Certifying the spin gap of the dianion of 1-phenylhexatriene in the Hubbard model

The neutral parent is C₁₂H₁₂, with the SMILES C=CC=CC=Cc1ccccc1. Its 12 carbons, numbered in that order, have one π orbital each, and the 12 bonds are 1–2–…–12 and 7–12. The Hamiltonian is H = −t Σ hᵢⱼ + U Σ nᵢ↑nᵢ↓, where hᵢⱼ = Σσ (c†ᵢσ cⱼσ + h.c.) hops along a bond. Here t = 1 and U = 6, so energies are in units of t.

For 14 π electrons in this finite lattice model, E(S) is the lowest energy with total spin S. Which spin lies lowest, and by how much?

Bounds are rounded outwards (lower ones down, upper ones up). Gaps and ratios come from the rounded numbers.

The Hückel levels are ±2.158, ±1.792, ±1.414, ±1 (twice) and ±0.366, so 14 free electrons close a shell below a gap of 0.634. The table has the first four of the six possible spins.

S | multiplets | free electrons | E(S) ≤ (Lanczos vector)
0 | 169,884 | −14.73 | 4.280
1 | 283,140 | −14.09 | 4.472
2 | 141,570 | −12.73 | 5.028
3 | 30,030 | −10.31 | 5.971

The trial states suggest Δ = E(1) − E(0) ≈ 0.192, but a positive lower bound on Δ needs a lower bound on E(1) above 4.280. We minimize ⟨H⟩ over moments for which ⟨A†B⟩ is a positive semidefinite matrix, and verify the dual solution in interval arithmetic. The sector enters as ⟨A†Z⟩ = 0 for Z = Σnᵢ − 14 and the total Sᶻ − S and S⁺, which annihilate a multiplet's top state. Moments are averaged over the symmetry (8↔12, 9↔11). Rung 0 draws A and B from 1, cᵢσ, nᵢ, nᵢ↑nᵢ↓, cᵢ↑cᵢ↓ and the spins Sᵢ, and each later rung adds a family, all together with adjoints, spin-rotated images and i ↔ j.

rung | added | moments | seconds | E(0) ≥ | E(1) ≥ | Δ ≥ | Δ ≤
0 | – | 354 and 648 | 0.6 | −2.728 | −2.094 | −6.374 | 7.200
1 | nᵢ↓cᵢ↑ on the 12 atoms | 496 and 932 | 0.8 | 2.379 | 2.571 | −1.709 | 2.093
2 | Sᶻᵢcⱼ↑ + S⁻ᵢcⱼ↓ on the 12 bonds | 965 and 1896 | 4.0 | 3.440 | 3.600 | −0.680 | 1.032
3 | Sᶻᵢcₖ↑ + S⁻ᵢcₖ↓ on the 13 pairs i, k two bonds apart | 1728 and 3560 | 22 | 3.573 | 3.732 | −0.548 | 0.899
4 | Sᵢ×Sⱼ on the 12 bonds | 1770 and 3704 | 22 | 3.575 | 3.732 | −0.548 | 0.897

No rung proves Δ > 0: the last leaves 0.740 between the bounds on E(1), which is 3.9 times the expected gap. The differences of each rung's two lower bounds, 0.192, 0.160, 0.159 and 0.157 from rung 1 on, are only estimates. At rung 2, a rotation-invariant mixture with only ⟨S²⟩ ≥ 2 has 965 moments and gives E(1) ≥ 3.440, a loss of 0.160. Keeping Sᶻ = 1 but dropping the condition on S⁺ gives 3.600, with no loss at these digits.

Some uncertified moments at rung 4, beside the symmetry-averaged trial states', are:

moment | S = 0, optimum | S = 0, trial | S = 1, optimum | S = 1, trial
⟨Sᶻ₁⟩ | 0.000 | 0.000 | 0.201 | 0.198
⟨Sᶻ₂⟩ | 0.000 | 0.000 | 0.004 | −0.080
⟨Sᶻ₃⟩ | 0.000 | 0.000 | 0.095 | 0.134
⟨Sᶻ₄⟩ | 0.000 | 0.000 | 0.071 | 0.019
⟨Sᶻ₅⟩ | 0.000 | 0.000 | 0.066 | −0.003
⟨Sᶻ₆⟩ | 0.000 | 0.000 | 0.103 | 0.151
⟨Sᶻ₇⟩ | 0.000 | 0.000 | 0.033 | −0.075
⟨Sᶻ₈⟩ | 0.000 | 0.000 | 0.112 | 0.199
⟨h₁₂⟩ | 0.997 | 1.048 | 0.939 | 0.986
⟨h₂₃⟩ | 0.949 | 0.877 | 0.944 | 0.818
⟨h₃₄⟩ | 0.958 | 0.948 | 0.937 | 0.933
⟨h₄₅⟩ | 0.946 | 0.991 | 0.911 | 0.932
⟨h₅₆⟩ | 0.935 | 0.794 | 0.931 | 0.944
⟨h₆₇⟩ | 0.875 | 0.971 | 0.833 | 0.736
⟨h₇₈⟩ | 0.814 | 0.686 | 0.824 | 0.881
⟨h₈₉⟩ | 0.950 | 1.032 | 0.906 | 0.673
electrons per orbital at −0.366 | 1.736 | 1.768 | 1.641 | 1.708
electrons per orbital at 0.366 | 1.180 | 1.566 | 1.094 | 1.083
electrons per orbital at 1.000 | 0.547 | 0.454 | 0.625 | 0.703
electrons per orbital at 1.414 | 0.362 | 0.346 | 0.377 | 0.339

For other values of U the first rungs give these lower bounds on Δ.

U | E(0) ≤ | E(1) ≤ | difference | rung 1 | rung 2
1 | −10.781 | −10.274 | 0.507 | 0.218 | 0.361
2 | −7.210 | −6.806 | 0.404 | −0.320 | 0.054
4 | −1.023 | −0.758 | 0.265 | −1.191 | −0.417
8 | 9.092 | 9.241 | 0.149 | −2.012 | −0.823
16 | 26.506 | 26.582 | 0.076 | −2.480 | −1.043